Testing a bound from the variance for a quartic single well

A particle on the line has H = −d²/dx² + V with V = 4x⁴ + x³/2 (ħ²/2m = 1). E₀ is its lowest energy. The state ψ = φ = e^(−5x²/4) has mean energy η and variance σ². Let C = η − σ²/5, which is Temple's formula with the gap above φ in the harmonic problem whose lowest state is φ. Prove or refute the claim E₀ ≥ C.

Bounds are rounded outwards (lower ones down, upper ones up), energy variances are rounded up, and in the proof C is rounded towards E₀. Percentages come from the rounded numbers as printed.

For ψ = φ = e^(−5x²/4), (H − 2)ψ = (4x⁴ + x³/2 − 25x²/4 + 1/2)φ. Averaging over the normalized φ², x is Gaussian with mean 0 and variance 1/5, so ⟨x²⟩ = 1/5, ⟨x³⟩ = 0, ⟨x⁴⟩ = 3/25, ⟨x⁵⟩ = 0, ⟨x⁶⟩ = 3/25, ⟨x⁷⟩ = 0 and ⟨x⁸⟩ = 21/125. Then
  (ψ, (H − 2)ψ) = ⟨4x⁴ + x³/2 − 25x²/4 + 1/2⟩ = 12/25 − 5/4 + 1/2 = −27/100
  ‖(H − 2)ψ‖² = ⟨16x⁸ + 4x⁷ − 199x⁶/4 − 25x⁵/4 + 689x⁴/16 + x³/2 − 25x²/4 + 1/4⟩ = 336/125 − 597/100 + 2067/400 − 5/4 + 1/4 = 1771/2000
so η = 2 − 27/100 = 173/100 and σ² = 1771/2000 − (27/100)² = 4063/5000. So C = 173/100 − (4063/5000)/5 = 39187/25000 < 1.5675. Temple's inequality would need a proof that the rest of the spectrum lies above 173/100 + 5 = 673/100.

Let E₁ be the next level. The harmonic potential V₀ = 121x²/25 has levels eₙ = (11/5)(2n + 1). Since
  V − V₀ + 7/4 = 4x⁴ + x³/2 − 121x²/25 + 7/4 = 4(x² + x/16 − 5/8)² + (25/192)(x + 6/5)² + 17x²/1200 ≥ 0
min–max gives E₁ ≥ 33/5 − 7/4 = 97/20 > 14/3. If E₁ ≥ ρ, then (H − E₀)(H − ρ) ≥ 0, so a state of mean energy η₁ < ρ and variance σ₁² gives Temple's bounds η₁ − σ₁²/(ρ − η₁) ≤ E₀ ≤ η₁.

For ψ = (1 + x²)φ with φ = e^(−7x²/4), (H − 2)ψ = (4x⁶ + x⁵/2 − 33x⁴/4 + x³/2 + 13x²/4 − 1/2)φ. Averaging over the normalized φ², x is Gaussian with mean 0 and variance 1/7, so ⟨x²⟩ = 1/7, ⟨x³⟩ = 0, ⟨x⁴⟩ = 3/49, ⟨x⁵⟩ = 0, ⟨x⁶⟩ = 15/343, ⟨x⁷⟩ = 0, ⟨x⁸⟩ = 15/343, ⟨x⁹⟩ = 0, ⟨x¹⁰⟩ = 135/2401, ⟨x¹¹⟩ = 0 and ⟨x¹²⟩ = 1485/16807. Then
  ‖ψ‖² = ⟨x⁴ + 2x² + 1⟩ = 3/49 + 2/7 + 1 = 66/49
  (ψ, (H − 2)ψ) = ⟨4x⁸ + x⁷/2 − 17x⁶/4 + x⁵ − 5x⁴ + x³/2 + 11x²/4 − 1/2⟩ = 60/343 − 255/1372 − 15/49 + 11/28 − 1/2 = −291/686
  ‖(H − 2)ψ‖² = ⟨16x¹² + 4x¹¹ − 263x¹⁰/4 − 17x⁹/4 + 1513x⁸/16 − 5x⁷ − 459x⁶/8 + 11x⁵/4 + 301x⁴/16 − x³/2 − 13x²/4 + 1/4⟩ = 23760/16807 − 35505/9604 + 22695/5488 − 6885/2744 + 129/112 − 13/28 + 1/4 = 37725/134456
so η₁ = 2 + (−291/686)/(66/49) = 519/308 and σ₁² = (37725/134456)/(66/49) − (97/308)² < 0.11. Thus E₀ ≥ 519/308 − 0.11/(14/3 − 519/308) > 1.6481. That exceeds C, so the claim is true here.

So 1.6481 ≤ E₀ ≤ 1.6851, a gap of 2.2% of the zero-point energy (1.68). Numerically (uncertified) E₀ ≈ 1.67786. On the same scale the lower bound misses it by 1.8%, and the upper by 0.43%. C = 1.56748 lies below the numerical E₀ by 6.6% of that scale. The next level is near 6.02, against η ≈ 1.73.